Building the Kantorovich potential of four dipoles on 8 sites of a triangular lattice

A finite lattice model has four dipoles, at most one per site. Along two unit vectors at 60°, the sites are A (1,0), B (2,0), C (0,1), D (1,1), E (2,1), F (0,2), G (1,2), H (0,3):

   A B
  C D E
   F G
    H

The dipolar pair energy 400/r³ is rounded to w = 400, 77, 50, 22 at squared distances r² = 1, 3, 4, 7. The mean occupations are ρ = A 0.5, B 0.95, C 0.25, D 0.5, E 0.95, F 0.2, G 0.45, H 0.2. A plan is a mixture of configurations (lists of occupied sites) with these means, and V is the least mean repulsion of any plan. No quantum state with these occupations has less.

The pair energies are
    B   C   D   E   F   G   H
A 400 400 400  77  77  50  22
B      77 400 400  50  77  22
C         400  50 400  77  50
D             400 400 400  77
E                  77 400  50
F                     400 400
G                         400

Given any potential u on the sites, call a configuration's repulsion minus its sum of u its net energy. If c is the lowest of the 70 net energies, averaging gives V ≥ c + Σ u_i ρ_i. Start from the Hartree potential Σ_{j≠i} w_ij ρ_j, rounded: u = A 795, B 848, C 645, D 1335, E 836, F 719, G 857, H 390. The lowest is ADEH, with c = 1026 − 795 − 1335 − 836 − 390 = −2330, so V ≥ −2330 + 3433.5 = 1103.5.

If every lowest configuration has at most k dipoles in a set S, but ρ(S) > k, raising u on S by δ gains δ(ρ(S) − k), until a fuller configuration ties. Each step scans many sets for an S with a large gain. It lists the configurations that are lowest, then one that ties with them soonest and its present net energy.
1. S = BE has ρ = 1.9 but gets 1 from ADEH. ABEF has 2 there, at 1081 − 795 − 848 − 836 − 719 = −2117, so δ = 213. Now u = (795, 1061, 645, 1335, 1049, 719, 857, 390), c = −2543, V ≥ 1295.2.
2. S = ABDEG has ρ = 3.35 but gets 3 from ABEF, ADEH. ABEG has 4 there, at 1404 − 795 − 1061 − 1049 − 857 = −2358, so δ = 185. Now u = (980, 1246, 645, 1520, 1234, 719, 1042, 390), c = −3098, V ≥ 1359.95.
3. S = ABCDE has ρ = 3.15 but gets 3 from ABEF, ABEG, ADEH. BCDE has 4 there, at 1727 − 1246 − 645 − 1520 − 1234 = −2918, so δ = 180. Now u = (1160, 1426, 825, 1700, 1414, 719, 1042, 390), c = −3638, V ≥ 1386.95.
4. S = BDEFGH has ρ = 3.25 but gets 3 from ABEF, ABEG, ADEH, BCDE. BDEH has 4 there, at 1349 − 1426 − 1700 − 1414 − 390 = −3581, so δ = 57. Now u = (1160, 1483, 825, 1757, 1471, 776, 1099, 447), c = −3809, V ≥ 1401.2.
5. S = DFG has ρ = 1.15 but gets 1 from ABEF, ABEG, ADEH, BCDE, BDEH. ABDG has 2 there, at 1727 − 1160 − 1483 − 1757 − 1099 = −3772, so δ = 37. Now u = (1160, 1483, 825, 1794, 1471, 813, 1136, 447), c = −3846, V ≥ 1406.75.
6. S = CFGH has ρ = 1.1 but gets 1 from ABDG, ABEF, ABEG, ADEH, BCDE, BDEH. BCEG has 2 there, at 1081 − 1483 − 825 − 1471 − 1136 = −3834, so δ = 12. Now u = (1160, 1483, 837, 1794, 1471, 825, 1148, 459), c = −3858, V ≥ 1407.95.
7. S = DEFG has ρ = 2.1 but gets 2 from ABDG, ABEF, ABEG, ADEH, BCDE, BCEG, BDEH. ADEG has 3 there, at 1727 − 1160 − 1794 − 1471 − 1148 = −3846, so δ = 12. Now u = (1160, 1483, 837, 1806, 1483, 837, 1160, 459), c = −3882, V ≥ 1409.15.

The lowest configurations can now be mixed into ρ, and such a plan attains the bound:
probability | configuration | repulsion | sum of u
0.25 | ABEG | 400 + 77 + 50 + 400 + 77 + 400 = 1404 | 5286
0.2 | BDEH | 400 + 400 + 22 + 400 + 77 + 50 = 1349 | 5231
0.15 | ABEF | 400 + 77 + 77 + 400 + 50 + 77 = 1081 | 4963
0.15 | BCDE | 77 + 400 + 400 + 400 + 50 + 400 = 1727 | 5609
0.1 | BCEG | 77 + 400 + 77 + 50 + 77 + 400 = 1081 | 4963
0.05 | ABDG | 400 + 400 + 50 + 400 + 77 + 400 = 1727 | 5609
0.05 | ADEG | 400 + 77 + 50 + 400 + 400 + 400 = 1727 | 5609
0.05 | BDEF | 400 + 400 + 50 + 400 + 400 + 77 = 1727 | 5609
Hence V = 0.25·1404 + 0.2·1349 + 0.15·1081 + 0.15·1727 + 0.1·1081 + 0.05·1727 + 0.05·1727 + 0.05·1727 = 1409.15, which is 308.33 below the mean field, Σ_{i<j} w_ij ρ_i ρ_j ≈ 1717.48. Relative to that 308.33, the gap was 99.13% initially, 16% after step 2, 2.6% after step 4 and 0.39% after step 6.